Bottom of the lowest band, from local energies, in a square lattice with plane group p4gm

A particle in the infinite continuum has H = −∇² + V, where

V = 1.5 C₁
C₁ = sin 2x sin y − sin x sin 2y

Lengths are in units of a/2π and energies of (2πħ/a)²/2m, for a square of side a. Reciprocal vectors G = (h, j) have integer entries, and |G|² = h² + j². Bound the least energy E₀, which is measured from V's mean.

Bounds are rounded outwards (lower ones down, upper ones up). Percentages come from the printed numbers.

Term by term V ≥ −(1.5×2) = −3, and subdividing the cell proves V ≥ v = −2.31. To improve on E₀ ≥ −2.31, write H = (∇ + ∇S)†·(∇ + ∇S) + ε, with S real and periodic. Here ε = V + ∇²S − |∇S|² is the local energy of exp(−S). The first term is nonnegative and annihilates exp(−S), so min ε ≤ E₀ ≤ max ε (Barta).

Build S from C₁. Each symmetrized wave C below has −∇²C = tC, so its coefficient in ∇Cᵢ·∇Cⱼ is that in CᵢCⱼ times (tᵢ + tⱼ − t)/2.

wave | t | size at most
C₁ | 5 | 2
C₂ = cos x cos y | 2 | 1
C₃ = cos 2x + cos 2y | 4 | 2
C₄ = cos 3x cos y + cos x cos 3y | 10 | 2
C₅ = cos 4x + cos 4y | 16 | 2
C₆ = cos 3x cos 3y | 18 | 1
C₇ = cos 4x cos 2y + cos 2x cos 4y | 20 | 2

C₁² = 1/2 − (1/2) C₂ − (1/4) C₃ + (1/2) C₄ − (1/4) C₅ − (1/2) C₆ + (1/4) C₇, so |∇C₁|² = 5/2 − 2 C₂ − (3/4) C₃ + (3/4) C₅ + 2 C₆ − (5/4) C₇

For S = s₁C₁, ε has mean −2.5 s₁², and its terms include C₁ times 1.5 − 5 s₁.

The coefficient 0.3 would make ∇²S cancel V. Taking just that, S = 0.3 C₁ gives
ε = −0.225 + 0.18 C₂ + 0.0675 C₃ − 0.0675 C₅ − 0.18 C₆ + 0.1125 C₇.
The waves add up to at most 0.8550 in size, so E₀ ≥ −1.080.

Tuned for the true minimum, S = 0.25 C₁ gives
ε = −0.15625 + 0.25 C₁ + 0.125 C₂ + 0.046875 C₃ − 0.046875 C₅ − 0.125 C₆ + 0.078125 C₇.
At (π/2, π/2), ε ≈ −0.500, and subdivision proves −0.572 ≤ ε ≤ 0.39 everywhere.

Since min ε is concave in S, it can be maximized numerically, and then proved by subdivision. The listed waves join S in order of their terms' sizes in the last ε above. The shortfall is measured from the upper end of −0.227794 ≤ E₀ ≤ −0.227793, which Ritz's method and a Schur complement give in 489 fully symmetric functions (the ground state is positive, so it has that symmetry).

waves in S | rounded coefficient of C₁ | E₀ ≥ | relative shortfall | time
C₁ | 0.24 | −0.572 | 151% | 31 ms
+ C₂, C₇ | 0.28 | −0.417 | 83% | 35 ms
+ C₃, C₄, C₅, C₆ | 0.29 | −0.279 | 22% | 44 ms
+ 7 more from the previous row's ε | 0.30 | −0.2351 | 3.2% | 0.2 s
+ 14 more from the previous row's ε | 0.30 | −0.22871 | 0.40% | 0.6 s

Second-order perturbation theory gives −1.5²×(1/2)/5 ≈ −0.2250, which is provably too high, by about 1.2% of |E₀|.

Scale V by λ, and compare the first row's bound and relative shortfall with those of the Schur complement on the 4 functions of least t, which lowers λV among the rest to a floor proved afresh for each λ. Barta's bounds use the unrounded coefficients.

λ | E₀ at most | floor of λV | rounded coefficient in S | Barta | Schur
0.25 | −0.01407674 | −0.578 | 0.073 | −0.0440 (213%) | −0.01407759 (0.0060%)
1 | −0.227793 | −2.31 | 0.24 | −0.572 (151%) | −0.22873 (0.41%)
4 | −3.29 | −9.24 | 0.63 | −4.66 (42%) | −3.89 (18%)
16 | −24.1 | −37 | 1.4 | −26.5 (10%) | −35.5 (47%)

Barta's bound is the higher only at λ = 16.